Consistent marginals for the spin-½ Heisenberg bond-alternating chain with four-spin exchange

Each cell n ∈ ℤ has spins aₙ and bₙ of length ½ (ħ = 1), and

H = Σₙ [aₙ·bₙ + 0.5 bₙ·aₙ₊₁ − 2 [(aₙ·bₙ)(aₙ₊₁·bₙ₊₁) + (bₙ·aₙ₊₁)(bₙ₊₁·aₙ₊₂)]].

Bound the ground-state energy per cell, e, by requiring a cluster's density matrix to look translation invariant.

Gaps and percentages come from the printed, rounded numbers, unless stated otherwise.

On the consecutive sites a₁, b₁, a₂, b₂, a₃, b₃, a₄ (written a₁…a₄), sharing each term equally among its copies gives

K = (1/3) (a₁·b₁ + a₂·b₂ + a₃·b₃) + (1/6) (b₁·a₂ + b₂·a₃ + b₃·a₄) − (a₁·b₁)(a₂·b₂) − (a₂·b₂)(a₃·b₃) − (b₁·a₂)(b₂·a₃) − (b₂·a₃)(b₃·a₄),

whose translates add up to H. The sectors of K begin at −1.9799 for total spin ½ (14 multiplets), −0.939 for 3/2 (14), 0.054 for 5/2 (6) and 0.125 for 7/2 (1). So e ≥ −1.9799 (bounds are verified and rounded outwards). Averaged over translations, the true state has the same reduced density matrix (marginal) on a₁…a₃ and a₂…a₄, and minimizing ⟨K⟩ under that condition raises the bound to −1.9618. To see what matters, each row below requires one more operator to have the same mean on all its copies in the cluster. Each was picked for its gain and simplicity, from up to 13 tried at that step.

operator | copies' means in the previous optimal density matrix | e ≥ | part of the full gain so far | lost if only this row is dropped (from unrounded values)
aₙ·bₙ | −0.676, −0.644, −0.631 | −1.9712 | 48% | 20%
(aₙ·bₙ)(aₙ₊₁·aₙ₊₂) | −0.053, −0.074 | −1.9689 | 61% | 17%
bₙ·aₙ₊₁ | −0.182, −0.184, −0.172 | −1.9643 | 86% | 37%
aₙ·aₙ₊₁ | 0.090, 0.091, 0.096 | −1.9619 | 99% | 13%

The multipliers of these conditions add terms that cancel between translates. Rounded, they give the certificate

K′ = −0.65 a₁·b₁ + 0.07 a₂·b₂ + 1.58 a₃·b₃ − 0.25 b₁·a₂ − b₂·a₃ + 1.75 b₃·a₄ − (a₁·b₁)(a₂·b₂) − (a₂·b₂)(a₃·b₃) − (b₁·a₂)(b₂·a₃) − (b₂·a₃)(b₃·a₄) + 1.21 (a₁·b₁)(a₂·a₃) − 1.21 (a₂·b₂)(a₃·a₄) − 0.38 a₁·a₂ − 0.64 a₂·a₃ + 1.02 a₃·a₄.

The sectors of K′ begin at −1.96184 for total spin ½, −1.960 for 3/2, −1.959 for 5/2 and 0.125 for 7/2. So e ≥ −1.9619. The full −1.9618 uses all the conditions, in a separate certificate.

Matrix-product states of bond dimension χ give e ≤ −1.878 (χ = 2), −1.907 (χ = 4) and −1.9155 (χ = 8 to 32). The best product state found has −0.6250, so the correlation energy is about 1.2905. The table's three lower bounds impose no condition, equal means for the terms of H, and equal marginals. The gap from the third to −1.9155 is given relative to the correlation energy.

best cluster tried of each length | states | no condition | terms of H | marginals | gap | time
a₁…a₃ | 32 | −2.069 | −2.067 | −2.067 | 12% | 0.03 s
a₁…b₃ | 64 | −2.067 | −2.067 | −2.067 | 12% | 0.04 s
a₁…a₄ | 128 | −1.9799 | −1.962 | −1.9618 | 3.6% | 0.05 s
a₁…b₄ | 256 | −1.981 | −1.9618 | −1.9618 | 3.6% | 0.08 s
a₁…a₅ | 512 | −1.955 | −1.936 | −1.933 | 1.4% | 0.2 s
a₁…b₅ | 1024 | −1.956 | −1.936 | −1.933 | 1.4% | 0.6 s
a₁…a₆ | 2048 | −1.945 | −1.9235 | −1.9222 | 0.52% | 7 s

Hence −1.9222 ≤ e ≤ −1.9155. The lower bound comes from the marginals on a₁…a₆, by a separate certificate that is not printed. On a₁…a₆, operators outside H close 16% of the gap left at −1.9235.

uncertified mean | optimum on 7 spins | on 11 | trial state
aₙ·bₙ | −0.657 | −0.708 | −0.725
bₙ·aₙ₊₁ | −0.184 | −0.103 | −0.076
(aₙ·bₙ)(aₙ₊₁·bₙ₊₁) | 0.481 | 0.523 | 0.538
(bₙ·aₙ₊₁)(bₙ₊₁·aₙ₊₂) | 0.126 | 0.059 | 0.038
(aₙ·bₙ)(aₙ₊₁·aₙ₊₂) | −0.061 | −0.046 | −0.041
aₙ·aₙ₊₁ | 0.094 | 0.065 | 0.055

The optimum has entropy 1.00 bits on a₁…a₄ but 1.35 on a₁…a₃, a drop that no translation-invariant state can have. On a₁…a₆ the drop is 0.22 bits.

With coefficient g on O = (aₙ·bₙ)(aₙ₊₁·bₙ₊₁) + (bₙ·aₙ₊₁)(bₙ₊₁·aₙ₊₂), equal marginals within a₁…a₅ and freshly optimized trial states with χ ≤ 16 give:

g | e ≥ | e ≤ | product state | gap | ⟨O⟩ at the optimum | in the trial state
−0.5 | −1.0592 | −1.0566 | −0.4375 | 0.42% | 0.572 | 0.566
−1 | −1.3475 | −1.3412 | −0.5000 | 0.75% | 0.580 | 0.572
−2 | −1.933 | −1.9155 | −0.6250 | 1.4% | 0.589 | 0.576
−3 | −2.524 | −2.492 | −0.750 | 1.8% | 0.593 | 0.578
−4 | −3.119 | −3.070 | −0.875 | 2.2% | 0.596 | 0.579